Bounds on ground-state correlations in the Hubbard model on the stacked honeycomb lattice at n = 3/4

Spin-½ electrons move on an infinite three-dimensional lattice with sites A and B in each cell. Each cell's bonds, with the far end's cell offset in brackets, are of two types:
  α: A–B, B–A(1,0,0), B–A(0,1,0), with t = 1
  β (between layers): A–A(0,0,1), B–B(0,0,1), with t = 0.5
Each site has five bonds.

  H = −Σ_bonds t T_ij + Σ_sites U d_i,

with T_ij = Σ_σ (c†_iσ c_jσ + h.c.), n_i = n_i↑ + n_i↓ and d_i = n_i↑ n_i↓. Here U = 1. There are n = 3/4 electrons per site, or 3/2 per cell, and e is the ground-state energy per site. What can be proved about ⟨d(A000)⟩ and ⟨T(A000,A001)⟩ and about other local means, in any ground state averaged over the translations and point symmetries of H? Sites are named by position, so B100 is site B of cell (1,0,0).

Bounds and proved ranges are rounded outwards (lower ends down, upper ends up), and a tiny safety margin can shift even round values. Percentages and ratios come from the printed numbers.

Averaging also over spin rotations changes none of the means bounded here. The state's expectation values (moments) have the given density, and obey four more kinds of constraint. Minimizing and maximizing a mean over all symmetric moments that do so is a semidefinite program, whose dual certifies the range.

Positivity: ⟨O†O⟩ ≥ 0 for every O on one bond, and for all linear combinations of the following. Operators are taken from windows: those of radius 0 to 2, counted in bonds, around the sites A000 A001 hold 2, 10 and 30 sites. The largest supplies c_i; b_i. That of radius 1 supplies S_i; {n_i, n_i²}; c_i c_i; c†_i c_j; c_i c_j; ñ_i c_j; S_i c_j; c†_i c_j c_j. Here a pair i, j is a bond; ñ_i = n_i − 1; b_iσ = (2n_i,−σ − 1)c_iσ; S is the spin. Adjoints and all spin components are included. Positivity is also imposed for all O on the sites A000 B000 A001 B001. These involve 844 moments and give e ≥ −1.489.

Energy: a ground state lies below every trial state. Uncorrelated sites, filled at random so as to minimize just the on-site terms, have energy 0. A Hartree–Fock state with no appreciable local spins and about equal densities on all sites gives e ≤ −1.363. Separate rods holding 7/10 of the bonds, in matrix-product states of bond dimension 50, give e ≤ −1.109. So the moments' energy is held below −1.363.

Stationarity: ⟨[H, O]⟩ = 0 for every number-conserving O. A search among O of low degree gave eight independent equations with no new moments. Examples follow. We write P_ij = c†_i↑ c†_i↓ c_j↓ c_j↑ + h.c., X_ij = Σ_σ (c†_iσ c_jσ + h.c.) n_i,−σ, Y_ij = Σ_σ (c†_iσ c_jσ + h.c.)(n_i,−σ − n_j,−σ)², S_ij = ½ c†_i σ c_j + h.c. (σ being the Pauli matrices) and R_kij = c†_k↑ c†_k↓ (c_i↓ c_j↑ + c_j↓ c_i↑) + h.c.
O = Σ_σ n_i,−σ c†_iσ c_jσ − h.c., with i = B000, j = A000, gives after merging equivalent terms
  4⟨d(A000)⟩ − ⟨n(A000) n(B000)⟩ + 4⟨S(A000)·S(B000)⟩ + 2⟨P(A000,B000)⟩ + 0.5⟨Y(A000,B000)⟩ + ⟨X(A000,B001)⟩ + 2⟨X(A000,A010)⟩ − 0.5⟨n(B000) T(A000,B001)⟩ + 2⟨S(B000)·S(A000,B001)⟩ + ⟨R(B000,A000,B001)⟩ − ⟨n(B000) T(A000,A010)⟩ + 4⟨S(B000)·S(A000,A010)⟩ + 2⟨R(B000,A000,A010)⟩ = 0.
Without stationarity, the moments found at the lowest and highest ⟨d(A000)⟩ make it −1.00 and 0.93.
O = Σ_σ n_i,−σ c†_iσ c_jσ − h.c., with i = A002, j = A001, gives after merging equivalent terms
  2⟨d(A001)⟩ − 0.5⟨n(A001) n(A002)⟩ + 2⟨S(A001)·S(A002)⟩ + ⟨P(A001,A002)⟩ + 0.5⟨Y(A001,A002)⟩ + 3⟨X(A001,B002)⟩ + 0.5⟨X(A000,A002)⟩ − 1.5⟨n(A002) T(A001,B002)⟩ + 6⟨S(A002)·S(A001,B002)⟩ + 3⟨R(A002,A001,B002)⟩ − 0.25⟨n(A002) T(A001,A003)⟩ + ⟨S(A002)·S(A001,A003)⟩ + 0.5⟨R(A002,A001,A003)⟩ = 0.
Without stationarity, the moments found at the lowest and highest ⟨d(A000)⟩ make it −0.29 and 0.25.

Stability: the state is a ground state of H − μN for some chemical potential μ, so ⟨O†[H − μN, O]⟩ ≥ 0. This is imposed for linear combinations of one-site operators from the window of radius 1. Since μ is unknown, they have to conserve N. For Hermitian O it is the sum rule ⟨[O, [H, O]]⟩ ≥ 0:
  O = d(A000) gives 3⟨X(A000,B000)⟩ + ⟨X(A000,A001)⟩ ≥ 0;
  O = n(A000) gives 3⟨T(A000,B000)⟩ + ⟨T(A000,A001)⟩ ≥ 0.

The table has the proved ranges as constraints are added, and then as some are weakened again.
constraints | ⟨d(A000)⟩ | ⟨T(A000,A001)⟩ | seconds
single bonds and energy | 0.002 to 0.342 | −1.501 to 1.501 | <0.1
positivity and energy | 0.041 to 0.199 | −0.091 to 0.786 | 8
+ stationarity | 0.071 to 0.169 | −0.090 to 0.784 | 9
+ stability | 0.071 to 0.169 | −0.090 to 0.784 | 10
no energy ceiling | 0.000 to 0.376 | −0.666 to 1.211 | 8
no energy ceiling and no stability | 0.000 to 0.376 | −1.211 to 1.211 | 7
For ⟨d(A000)⟩, stationarity narrows the range by 38%. With no ceiling it is 3.8 times as wide. For ⟨T(A000,A001)⟩, stationarity narrows the range hardly at all. With no ceiling it is 2.1 times as wide, and there stability cuts 23% of the range.

With all constraints, the proved ranges are these, beside uncertified values.
mean | bonds apart | proved range | best trial state
⟨d(A000)⟩ | 0 | 0.071 to 0.169 | 0.141
⟨T(A000,A001)⟩ | 1 | −0.090 to 0.784 | 0.344
⟨T(A000,B000)⟩ | 1 | 0.720 to 1.025 | 0.888
⟨T(A000,A002)⟩ | 2 | −0.593 to 0.556 | −0.076
⟨T(A000,B001)⟩ | 2 | −0.046 to 0.291 | 0.119
⟨T(B000,B100)⟩ | 2 | −0.064 to 0.392 | 0.161
⟨S(A000)·S(A001)⟩ | 1 | −0.183 to 0.090 | −0.011
⟨S(A000)·S(B000)⟩ | 1 | −0.194 to 0.009 | −0.074
⟨S(A000)·S(A002)⟩ | 2 | −0.282 to 0.250 | −0.001
⟨S(B000)·S(B100)⟩ | 2 | −0.181 to 0.250 | −0.002
⟨S(A000)·S(B001)⟩ | 2 | −0.232 to 0.115 | −0.001
⟨n(A000) n(A001)⟩ | 1 | 0.338 to 0.761 | 0.548
⟨n(A000) n(B000)⟩ | 1 | 0.289 to 0.655 | 0.464
⟨n(B000) n(B100)⟩ | 2 | 0.360 to 0.922 | 0.559
⟨n(A000) n(A002)⟩ | 2 | 0.262 to 0.863 | 0.562
⟨P(A000,A001)⟩ | 1 | −0.153 to 0.178 | 0.015

The sign of the spin correlation is left open for ⟨S(A000)·S(A001)⟩, ⟨S(A000)·S(B000)⟩, ⟨S(A000)·S(A002)⟩, ⟨S(B000)·S(B100)⟩ and ⟨S(A000)·S(B001)⟩. The energy itself is known to 9.2% of the 1.363 gained over the uncorrelated sites: −1.489 ≤ e ≤ −1.363.